Quenched free energy of a disordered monomer–dimer gas on a ladder

Dimers cover bonds of an infinite two-leg ladder without sharing sites. A step adds a rung, with weight u for a dimer on it, and x for each dimer from it to the next rung. Steps are independently of type A with (x, u) = (1, 4) or B with (x, u) = (4, 1), equally likely. Bound γ = lim ⟨ln Z⟩/N = −βf per step.

Bounds are rounded outwards (lower ones down, upper ones up), as are the least and greatest ratios below. Gaps come from the printed numbers.

The state is the number of dimers that reach forward, 0, 1 or 2. From the old state (row) to the new (column), the transfer matrices are A = [5 2 1; 1 1 0; 1 0 0] and B = [2 8 16; 1 4 0; 1 0 0].

By Jensen, averaging Z itself bounds γ from above: (1/2)A + (1/2)B = [7 10 17; 2 5 0; 2 0 0]/2 has the characteristic polynomial 4λ³ − 24λ² − 19λ + 85 and top eigenvalue 6.2141, so γ ≤ 1.8269. Multiplying each type's matrix by some c > 0 only adds ⟨ln c⟩ to γ, but can improve this annealed bound (Morita). Annealing shifts the types' frequencies to 0.446 and 0.554, and c = (5, 4) counters that. It gives [33 42 69; 9 21 0; 9 0 0]/2, with eigenvalue 27.6336, and subtracting (1/2) ln 5 + (1/2) ln 4 leaves γ ≤ 1.8212. Such weights on runs of 2, 3 and 4 steps give 1.8211111, 1.8211017 and 1.8211015. From below, ln Z is convex in the entries' logarithms, so each entry may be replaced by its geometric mean: [3.1623 4 4; 1 2 0; 1 0 0] has eigenvalue 5.1880, and γ ≥ 1.6463.

End the product of matrices with the column e = (4, 1, 1), which doesn't change γ. A step M after the k steps W multiplies Z by a weighted mean of the ratios of WMe's components to We's, whatever came earlier. So the mean logarithms of the least and greatest ratio bound γ.
k = 0: Ae = (23, 5, 4): 4 to 23/4; Be = (32, 8, 4): 4 to 8. So ln 4 ≤ γ ≤ (1/2) ln(23/4) + (1/2) ln 8, or 1.386 ≤ γ ≤ 1.915.
k = 1: AAe = (129, 28, 23): 28/5 to 23/4; ABe = (180, 40, 32): 180/23 to 8; BAe = (150, 43, 23): 75/16 to 23/4; BBe = (192, 64, 32): 6 to 8. So (1/4) ln(28/5) + (1/4) ln(180/23) + (1/4) ln(75/16) + (1/4) ln 6 ≤ γ ≤ (1/2) ln(23/4) + (1/2) ln 8, or 1.779 ≤ γ ≤ 1.915.
k = 2: AAAe = (724, 157, 129): 157/28 to 724/129; AABe = (1012, 220, 180): 180/23 to 55/7; ABAe = (859, 193, 150): 75/16 to 193/40; ABBe = (1120, 256, 192): 6 to 32/5; BAAe = (850, 241, 129): 241/43 to 17/3; BABe = (1192, 340, 180): 180/23 to 596/75; BBAe = (1012, 322, 150): 75/16 to 253/48; BBBe = (1408, 448, 192): 6 to 22/3. So 1.779 ≤ γ ≤ 1.835.
k = 3: AAAAe = (4063, 881, 724): 881/157 to 724/129; AAABe = (5680, 1232, 1012): 7.844 to 7.848; AABAe = (4831, 1052, 859): 859/180 to 263/55; AABBe = (6304, 1376, 1120): 56/9 to 344/55; ABAAe = (4861, 1091, 850): 5.652 to 17/3; ABABe = (6820, 1532, 1192): 7.937 to 596/75; ABBAe = (5854, 1334, 1012): 667/128 to 253/48; ABBBe = (8128, 1856, 1408): 29/4 to 22/3; BAAAe = (4768, 1352, 724): 5.609 to 724/129; BAABe = (6664, 1892, 1012): 196/25 to 7.851; BABAe = (5662, 1631, 859): 19/4 to 4.798; BABBe = (7360, 2144, 1120): 920/149 to 536/85; BBAAe = (5692, 1814, 850): 5.624 to 17/3; BBABe = (7984, 2552, 1192): 7.889 to 596/75; BBBAe = (7000, 2300, 1012): 875/176 to 253/48; BBBBe = (9472, 3200, 1408): 74/11 to 22/3. The unrounded ratios give 1.817 ≤ γ ≤ 1.832.

Gaps are relative to the plain annealed bound's excess over the last row's midpoint, 0.0058.
k | sequences | γ ≥ | γ ≤ | gap | time
3 | 16 | 1.817 | 1.832 | 259% | <0.01 s
4 | 32 | 1.8175 | 1.8224 | 84% | <0.01 s
5 | 64 | 1.8207 | 1.8221 | 24% | <0.01 s
6 | 128 | 1.82080 | 1.82122 | 7.2% | <0.01 s
7 | 256 | 1.82107 | 1.82119 | 2.1% | <0.01 s
8 | 512 | 1.821076 | 1.821111 | 0.60% | <0.01 s
10 | 2,048 | 1.8210992 | 1.8211022 | 0.052% | 0.01 s
12 | 8,192 | 1.82110116 | 1.82110141 | 0.0043% | 0.05 s

The periodic chain AB = [13 48 80; 3 12 16; 2 8 16] grows at 1.8156 per step, below γ. Long pure stretches, with eigenvalues 5.6119 and 6.9786, give 1.8339, above γ.